A ring of 15 squares around 1/3 of a flux quantum

A B C D E
F ○ ○ ○ G
H I J K L
M N · · O

A flux f = 1/3 threads the hole ○, and the lettered unit squares are field-free, with Neumann walls. Bound the lowest eigenvalue λ₁ of the continuum magnetic Laplacian.

Bounds, including those on the difference between two levels, are rounded outwards (lower ones down, upper ones up). Gaps and that difference come from the printed bounds.

For an upper bound, let ψ have constant modulus, and let its phase change only across the strips from the hole to the outside: B, C, D, F, G, J and K of length 1; IN of length 2. They add like resistors, to Σ1/length = 15/2, so λ₁ ≤ (2π/3)²/(15×15/2) ≤ 0.0390.

From below, split ψ into its means on the squares and a remainder, which costs at least π². That gives 1/λ₁ ≤ 1/a + 1/π², where a is the lowest level of the squares' graph Laplacian, with the phase 2π/3 on HI and MN. Less 0.0244, that matrix has these Gaussian pivots:

square | neighbours | diagonal | pivot
A | B F | 1.9756 | 1.976
B | A C | 1.9756 | 1.469
C | B D | 1.9756 | 1.295
D | C E | 1.9756 | 1.203
E | D G | 1.9756 | 1.145
F | A H | 1.9756 | 1.102
G | E L | 1.9756 | 1.068
H | F I M | 2.9756 | 2.039
I | H J N | 2.9756 | 2.485
J | I K | 1.9756 | 1.573
K | J L | 1.9756 | 1.340
L | G K O | 2.9756 | 1.292
M | H N | 1.9756 | 1.345
N | I M | 1.9756 | 0.180
O | L | 0.9756 | 0.00059

All 15 are positive, so a > 0.0244 and λ₁ ≥ 0.0243. On Crouzeix–Raviart triangles of diameter h:

h | edges | Liu's bound | linear Ritz | gap/Ritz | time
1 | 104 | 0.0265 | 0.0318 | 17% | 10 ms
1/2 | 388 | 0.0278 | 0.0300 | 7.3% | 20 ms
1/4 | 1496 | 0.02844 | 0.02928 | 2.9% | 40 ms
1/8 | 5872 | 0.02868 | 0.02902 | 1.2% | 0.1 s

Given Liu's bound on a higher level, Lehmann–Goerisch with quartic elements encloses two.

f | graph bound | given | λ₁ | λ₂ | strips' bound
1/10 | 0.00222 | λ₃ ≥ 0.306 | 0.002643 to 0.002645 | 0.1972 to 0.1973 | 2π²/5625 ≤ 0.00351
1/5 | 0.00890 | λ₃ ≥ 0.345 | 0.01053 to 0.01054 | 0.1623 to 0.1624 | 8π²/5625 ≤ 0.0141
3/10 | 0.0197 | λ₃ ≥ 0.383 | 0.02348 to 0.02349 | 0.1276 to 0.1277 | 2π²/625 ≤ 0.0316
1/3 | 0.0243 | λ₃ ≥ 0.394 | 0.02884 to 0.02885 | 0.1167 to 0.1168 | 8π²/2025 ≤ 0.0390
2/5 | 0.0344 | λ₃ ≥ 0.412 | 0.04085 to 0.04086 | 0.09668 to 0.09669 | 32π²/5625 ≤ 0.0562
9/20 | 0.0424 | λ₃ ≥ 0.421 | 0.05013 to 0.05015 | 0.08395 to 0.08396 | 9π²/1250 ≤ 0.0711
1/2 | 0.0471 | λ₃ ≥ 0.424 | 0.05549 to 0.05550 | 0.07744 to 0.07745 | 2π²/225 ≤ 0.0878

At f = 1/2 they avoid crossing by 0.0219 to 0.0220, and the lower quartic state has these probabilities, in percent and uncertified:

 4.6  2.1  0.3  0.3  1.6
 7.3    ○    ○    ○  3.9
10.6 11.3 10.6  8.6  6.8
12.0 12.1    ·    ·  7.9